Exactly solvable pieces for the spin-1/2 Heisenberg model on a modulated triangular lattice, J = (1/2, −1)

Spins 1/2 sit on an infinite triangular lattice with a periodic pattern of couplings. Its 2D cell has three sites (A1 to A3), and A2(1,0) is A2 shifted by (1,0) cells. Each cell's nine bonds form two symmetry classes:
class 1, J₁ = 1/2: A1–A2, A1–A3, A2–A3 (making triangles)
class 2, J₂ = −1: A1–A2(1,0), A1–A2(1,−1), A1–A3(0,−1), A1–A3(1,−1), A2–A3(−1,0), A2–A3(0,−1) (making a connected net)
H = Σ J Sᵢ·Sⱼ counts each bond once, with ħ = 1. Bound the ground-state energy per site, e.

Let cₖ be the mean of ⟨S·S⟩ over class k. The classes have 1 and 2 bonds per site, so e = (1/2)c₁ − 2c₂. An operator inequality on a small piece, averaged over its symmetry copies, constrains c₁ and c₂ in any state. Minimizing e under such constraints gives a lower bound. A piece's sites are numbered as listed, and a sum of spins shares its letter with its quantum number.

Single bonds allow −3/4 ≤ c₁, c₂ ≤ 1/4, so e ≥ −7/8, with the optimum c = (−3/4, 1/4).

Stars.
(a) On the two-arm star {A1, A2, A3}, K = S₂+S₃ and T = S₁+K give S₁·K = (1/2)T(T+1) − (1/2)K(K+1) − 3/8, with minimum −1 at (K, T) = (1, 1/2) (next 0 at (0, 1/2), then 1/2 at (1, 3/2)). Its two bonds of class 1 give 2c₁ ≥ −1, which the last optimum's −3/2 violates.
By c₂ ≤ 1/4 and (a), e = 2(−c₂) + (1/4)(2c₁) ≥ −1/2 − 1/4 = −3/4, now at c = (−1/2, 1/4).

Simplices.
(b) On the triangle {A1, A2, A3}, T = S₁+S₂+S₃ gives S₁·S₂ + S₁·S₃ + S₂·S₃ = (1/2)T(T+1) − 9/8, with minimum −3/4 at T = 1/2 (next 3/4 at 3/2). Its three bonds of class 1 give 3c₁ ≥ −3/4, which the last optimum's −3/2 violates.
By c₂ ≤ 1/4 and (b), e = 2(−c₂) + (1/6)(3c₁) ≥ −1/2 − 1/8 = −5/8, now at c = (−1/4, 1/4).

Complete multipartite pieces gain nothing, as c = (−1/4, 1/4) still satisfies both inequalities kept for these pieces: 2c₁ + 2c₂ ≥ −2, from equal weights on the square {A1, A2, A3, A3(0,−1)} (opposite corners first); and c₁ + 3c₂ ≥ −2, from equal weights on the square {A1, A1(1,0), A2(1,0), A3(1,−1)} (opposite corners first).

Pieces with weighted inner bonds.
(c) On the triangle {A1, A2(1,−1), A3(1,−1)}, K = S₂+S₃ and T = S₁+K give −2S₁·K + S₂·S₃ = −T(T+1) + (3/2)K(K+1), with minimum −3/4 at (K, T) = (0, 1/2) and (1, 3/2) (next 9/4 at (1, 1/2)). Its bonds 2–3 (class 1) and 1–2, 1–3 (class 2), counted with their weights, give c₁ − 4c₂ ≥ −3/4, which the last optimum's −5/4 violates.
By (c), e = (1/2)(c₁ − 4c₂) ≥ −3/8, now at c = (−1/4, 1/8).

Trial states give upper bounds.
Put all spins up. Then 0 of 3 and 0 of 6 bonds are antiparallel, so c = (1/4, 1/4) and e ≤ −3/8 = −0.375.

Each row keeps the pieces above it, except in the last column. Gaps run from the exact fractions above to the −3/8 of the collinear state, relative to its magnitude.
pieces added | inequalities kept for these pieces (the strongest for each left side) | e ≥ | gap | e ≥ from these and single bonds
single bonds | 4 | −0.8750 | 133% | −0.8750
stars | 6 | −0.7500 | 100% | −0.7500
simplices | 3 | −0.6250 | 67% | −0.6250
complete multipartite pieces | 2 | −0.6250 | 67% | −0.8750
pieces with weighted inner bonds | 40 | −0.3750 | 0% | −0.3750
Of the inequalities kept in all rows together, 46 aren't printed above, as no bound in the table needs them.

The bounds meet, so e = −3/8 and the collinear state is an exact ground state. With e ≤ −3/8, single bonds and the lettered inequalities force c₁ ≥ −0.250; c₂ ≥ 0.125.